Is there a complete gap above band 1 of a simple cubic lattice with space group P4̄3m?

An atom in the infinite continuum has H = −∇² + V with

V = −0.8 (cos x + cos y + cos z) − (sin 2x sin y sin z + cyclic).

Lengths are in units of a/2π and energies of (2πħ/a)²/2m, for a cube of side a. Reciprocal vectors G = (h, j, l) have integer entries, and |G|² = h² + j² + l². Bound Δ = min E₂(k) − max E₁(k), over the whole Brillouin zone of the primitive cell. “+ cyclic” adds the two images, under x → y → z → x, of all the terms before it in its sum.

Bounds are rounded outwards (lower ones down, upper ones up), and squared distances are rounded up. Percentages and bounds on Δ come from the printed numbers, unless marked “before rounding” or “by slope”.

Term by term V ≥ −(0.8×3 + 1×3) = −5.4, and subdividing the cell proves V ≥ v = −3.29. Treated as separate oscillators (uncertified), the wells give Δ ≈ 1.3.

well at (in units of π) | per primitive cell | V | curvatures κ | quanta √(2κ) | lowest level
(0.29, 0.29, 0.29) | 4 | −3.29 | 4.00, 4.00, 4.34 | 2.83, 2.83, 2.95 | 1.02
(0, 0, 0) | 1 | −2.40 | 0.800, 0.800, 0.800 | 1.26, 1.26, 1.26 | −0.51
(0.62, 0.62, 1.38) | 4 | −0.89 | 2.39, 2.39, 5.09 | 2.19, 2.19, 3.19 | 2.90

Symmetry and time reversal leave 1/48 of the zone, a tetrahedron with corners Γ = (0, 0, 0), X = (1/2, 0, 0), M = (1/2, 1/2, 0) and R = (1/2, 1/2, 1/2), where |k|² ≤ 3/4. Plane waves up to a cutoff give upper bounds. On the rest H(k) ≥ d(G) = (|G| − |k|max)² − 3.29. If every d exceeds 0.3, subtracting Σ V|G⟩⟨G|V/(d − 0.3) over them (Schur) gives a lower matrix, whose levels below 0.3 are lower bounds at every k. Where a coarse search puts the edges, the two matrices give:

G² up to | waves | least d | E₁ at R | E₂ at X
3 | 27 | (√4 − 0.866)² − 3.29 ≈ −2.0 | ≤ −0.571, no lower bound | ≤ 0.076, no lower bound
6 | 81 | (√8 − 0.866)² − 3.29 ≈ 0.6 | [−1.190, −0.697] | [−0.408, −0.046]
10 | 147 | (√11 − 0.866)² − 3.29 ≈ 2.7 | [−0.767, −0.724] | [−0.091, −0.060]
16 | 257 | (√17 − 0.866)² − 3.29 ≈ 7.3 | [−0.7415, −0.7378] | [−0.0706, −0.0687]
22 | 461 | (√24 − 0.866)² − 3.29 ≈ 13.0 | [−0.74003, −0.73989] | [−0.069708, −0.069641]

With 461 waves, the symmetry points and corners show that Δ ≤ −0.069 + 0.741 = 0.672:

k | levels for V = 0 | E₁ | E₂
Γ | 0, 1 (×6) | [−0.869, −0.868] | [0.243, 0.244]
X | 1/4 (×2) | [−0.826, −0.825] | [−0.070, −0.069]
M | 1/2 (×4) | [−0.783, −0.782] | [−0.031, −0.029]
R | 3/4 (×8) | [−0.741, −0.739] | [0.006, 0.008]

In between, use that H(k) − |k|² is affine in k. Cut the domain into eight cells and freeze the lowest state of each centre. Its energy is at least E₁ and convex in k, so the corners prove E₁ ≤ −0.693:

corners (worst 6 cells) | top Ritz value there
(3/8, 3/8, 3/8), (1/2, 1/4, 1/4), (1/2, 1/2, 1/4), R | −0.745, −0.743, −0.738, −0.693
(1/4, 1/4, 0), (1/2, 1/4, 0), M, (1/4, 1/4, 1/4) | −0.803, −0.777, −0.713, −0.760
(1/4, 1/4, 1/4), (1/2, 1/4, 1/4), (1/2, 1/2, 1/4), (3/8, 3/8, 3/8) | −0.767, −0.761, −0.716, −0.748
(1/4, 1/4, 1/4), (1/2, 1/4, 0), M, (1/2, 1/4, 1/4) | −0.746, −0.785, −0.721, −0.763
(1/4, 1/4, 1/4), (1/2, 1/4, 1/4), M, (1/2, 1/2, 1/4) | −0.741, −0.757, −0.730, −0.731
Γ, X, (1/4, 1/4, 0), (1/4, 1/4, 1/4) | −0.806, −0.739, −0.813, −0.770

For E₂, cut the domain afresh, and in each cell add to the lower matrix a large multiple of the projector on the centre's lowest state. That has rank one, so the least eigenvalue μ is still at most E₂. For any point c, μ − |k − c|² is concave in k, so its least value at the corners bounds the whole cell. With rounded entries this gives E₂ ≥ −0.116:

corners (worst 6 cells) | μ there | c | squared distance to c | least difference
(1/4, 0, 0), X, (1/4, 1/4, 0), (1/4, 1/4, 1/4) | 0.046, −0.114, 0.054, 0.051 | (0.48, 0.02, 0.02) | 0.054, 0.002, 0.107, 0.159 | −0.116
(1/4, 1/4, 0), X, (1/2, 1/4, 0), (1/4, 1/4, 1/4) | 0.048, −0.092, −0.073, 0.045 | (0.49, 0.09, 0.01) | 0.084, 0.009, 0.026, 0.141 | −0.101
(1/4, 1/4, 0), (1/2, 1/4, 0), M, (1/4, 1/4, 1/4) | 0.046, −0.073, −0.091, 0.045 | (0.49, 0.41, 0.01) | 0.084, 0.026, 0.009, 0.141 | −0.100
(1/4, 1/4, 1/4), (1/2, 1/4, 0), M, (1/2, 1/4, 1/4) | 0.030, −0.057, −0.078, −0.039 | (0.5, 0.41, 0.09) | 0.114, 0.034, 0.017, 0.052 | −0.095
(1/4, 1/4, 1/4), X, (1/2, 1/4, 0), (1/2, 1/4, 1/4) | 0.031, −0.076, −0.057, −0.039 | (0.5, 0.09, 0.09) | 0.114, 0.017, 0.034, 0.052 | −0.093
(1/4, 1/4, 1/4), (1/2, 1/4, 1/4), (1/2, 1/2, 1/4), R | 0.023, −0.040, −0.039, −0.058 | (0.5, 0.39, 0.39) | 0.102, 0.040, 0.032, 0.025 | −0.083

Conversely, E₁ ≥ −0.74003 at R and E₂ ≤ −0.069641 at X, so Δ ≤ 0.670389. The slack is the distance to that, as a share of its size. Now bisect the worst cell repeatedly, each half keeping its parent's bound if that is better. Here the corner values and distances aren't rounded. For comparison, the last column uses only that √(E + 3.29) has slope at most 1 in k, with at least as many cells.

cells | max E₁ ≤ | min E₂ ≥ | Δ ≥ | slack | time | Δ ≥, by slope
1 + 1 | −0.508 | −0.266 | 0.242 | 64% | 0.8 s | −2.375
8 + 8 | −0.693 | −0.114 | 0.579 | 14% | 7.5 s | −0.868
40 + 40 | −0.7396 | −0.0718 | 0.6678 | 0.39% | 38 s | −0.208
40 + 200 | −0.73969 | −0.06971 | 0.66998 | 0.061% | 160 s | 0.183

So 0.66998 ≤ Δ ≤ 0.670389, and the gap is complete. Before rounding, the cutoff's uncertainty in the two levels behind the upper bound makes up 50% of this interval. Discarding the cells whose bounds rule them out puts the maximum within 0.11 of R and the minimum within 0.055 of X, up to symmetry, so the gap is indirect. The oscillator estimate is about 1.9 times the gap.

The same proof at other depths gives:

V scaled by | max E₁ | min E₂ | Δ
0.25 | [0.428, 0.429] | [0.298, 0.302] | [−0.131, −0.126]
0.5 | [0.068, 0.070] | [0.259, 0.261] | [0.189, 0.193]
0.75 | [−0.323, −0.322] | [0.131, 0.135] | [0.453, 0.458]
1 | [−0.74003, −0.73969] | [−0.06971, −0.069641] | [0.66998, 0.670389]

The gap opens between 0.25 and 0.5 times this depth.